Weighted Anderson clusters for the spin-½ Heisenberg chain of linked three-pointed stars

Each cell n ∈ ℤ has spins aₙ, bₙ, cₙ and dₙ of length ½ (ħ = 1), and

H = Σₙ [aₙ·bₙ + bₙ·cₙ + bₙ·dₙ + 0.25 dₙ·aₙ₊₁].

Bound the ground-state energy per cell, e, by sharing each coupling among its copies in a finite cluster, equally and then optimally.

Gaps and percentage ranges come from the printed, rounded bounds, and the ranges are rounded outwards (lower ends down, upper ends up).

If the translates of K add up to H, then e is at least K's lowest level. All bounds are verified and rounded outwards. On the consecutive sites a₁, b₁, c₁, d₁, a₂ (written a₁…a₂), equal shares give

K = a₁·b₁ + b₁·c₁ + b₁·d₁ + (1/4) d₁·a₂.

The sectors of K begin at −1.3734 for total spin ½ (5 multiplets), −1.200 for 3/2 (4) and 0.8125 for 5/2 (1). So e ≥ −1.374.

On a₁…b₂, equal shares give

K = (1/2) (a₁·b₁ + a₂·b₂) + b₁·c₁ + b₁·d₁ + (1/4) d₁·a₂.

The sectors of K begin at −1.274 for total spin 0 (5 multiplets), −1.474 for 1 (9), −0.913 for 2 (5) and 0.8125 for 3 (1). So e ≥ −1.474.

The lowest multiplet has ⟨a₁·b₁⟩ = −0.25 and ⟨a₂·b₂⟩ = −0.72. To first order, moving part of a positive coupling to a copy with a higher mean raises the level. Optimizing and rounding gives

K = 0.9 a₁·b₁ + 0.1 a₂·b₂ + b₁·c₁ + b₁·d₁ + 0.25 d₁·a₂.

The sectors of K begin at −1.310 for total spin 0, −1.3532 for 1, −1.136 for 2 and 0.8125 for 3. So e ≥ −1.354.

Matrix-product states of bond dimension χ give e ≤ −1.308 (χ = 2), −1.321 (χ = 4), −1.3315 (χ = 8) and −1.3319 (χ = 16 to 48). For 14 of the 35 clusters tried, picked by their results, the table has the lower bound with equal shares, that level's total spin, and the bound with optimized shares. A gap is the distance to −1.3319 as a fraction of |e| ≈ 1.3319.

cluster | spins | states | equal shares | total spin | gap | optimized | gap | time
a₁…a₂ | 5 | 32 | −1.374 | ½ | 3.2% | −1.374 | 3.2% | 0.01 s
a₁…b₂ | 6 | 64 | −1.474 | 1 | 11% | −1.354 | 1.7% | 0.03 s
d₁…b₃ | 7 | 128 | −1.532 | ½ | 15% | −1.352 | 1.5% | 0.04 s
b₁…a₃ | 8 | 256 | −1.489 | 0 | 12% | −1.352 | 1.5% | 0.07 s
a₁…a₃ | 9 | 512 | −1.354 | ½ | 1.7% | −1.344 | 0.91% | 0.1 s
d₁…a₄ | 10 | 1024 | −1.356 | 0 | 1.8% | −1.344 | 0.91% | 0.1 s
d₁…b₄ | 11 | 2048 | −1.456 | ½ | 9.3% | −1.3410 | 0.68% | 0.2 s
a₁…d₃ | 12 | 4096 | −1.3408 | 1 | 0.67% | −1.3366 | 0.35% | 0.3 s
b₁…a₄ | 12 | 4096 | −1.418 | 0 | 6.5% | −1.3410 | 0.68% | 0.5 s
c₁…b₄ | 12 | 4096 | −1.456 | degenerate | 9.3% | −1.3410 | 0.68% | 0.4 s
d₁…c₄ | 12 | 4096 | −1.418 | 0 | 6.5% | −1.3410 | 0.68% | 0.4 s
a₁…a₄ | 13 | 8192 | −1.347 | ½ | 1.1% | −1.3365 | 0.35% | 0.6 s
d₁…a₅ | 14 | 16384 | −1.350 | 0 | 1.4% | −1.3365 | 0.35% | 2 s
c₁…d₄ | 14 | 16384 | −1.347 | degenerate | 1.1% | −1.3365 | 0.35% | 2 s

So −1.3365 ≤ e ≤ −1.3319. The lower bound comes from the row a₁…a₄, by a separate certificate that is not printed. The cluster c₁…b₄, which cuts b₁·c₁, b₁·d₁ on the left and b₄·c₄, b₄·d₄ on the right, leaves an optimized gap of 0.0091, which is 1.9 times the 0.0047 of a₁…d₃, which cuts d₀·a₁ on the left and d₃·a₄ on the right. On d₁…b₄ optimizing gains 0.1150. With the rest kept equal, reweighting aₙ·bₙ, bₙ·cₙ and bₙ·dₙ alone recovers 94% of the unrounded gain; dₙ·aₙ₊₁ alone, 41% (separate gains need not add up).

On d₁…a₅, the rounded shares below, listed from left to right, prove e ≥ −1.3367. This cluster's −1.3365 in the table above uses the shares before rounding. At the optimum, some state of the lowest level gives all copies of a term one mean. The means are uncertified.

term | copies' means at equal shares | new shares | common mean at the optimum | trial state
aₙ·bₙ | −0.38, −0.40, −0.40 | 0.21, 0.53, 0.26 | −0.389 | −0.386
bₙ·cₙ | −0.45, −0.45, −0.45 | 0.24, 0.52, 0.24 | −0.454 | −0.459
bₙ·dₙ | −0.40, −0.40, −0.38 | 0.26, 0.53, 0.21 | −0.389 | −0.386
dₙ·aₙ₊₁ | −0.54, −0.38, −0.38, −0.54 | 0, 0.125, 0.125, 0 | −0.418 | −0.406

The classical energy is −0.8125, so fluctuations deepen it by 63.9 to 64.5%. Linear spin-wave theory gives −1.3145, above [−1.3365, −1.3319].

With coupling J on dₙ·aₙ₊₁, the cluster a₁…b₂ has these rounded best shares. The upper bounds use χ ≤ 16.

J | equal-share bound | shares of aₙ·bₙ | e ≥ | e ≤
0.125 | −1.462 | 1, 0 | −1.308 | −1.285
0.375 | −1.498 | 0.75, 0.25 | −1.420 | −1.386
0.5 | −1.533 | 0.75, 0.25 | −1.478 | −1.448
0.75 | −1.635 | 0.7, 0.3 | −1.616 | −1.585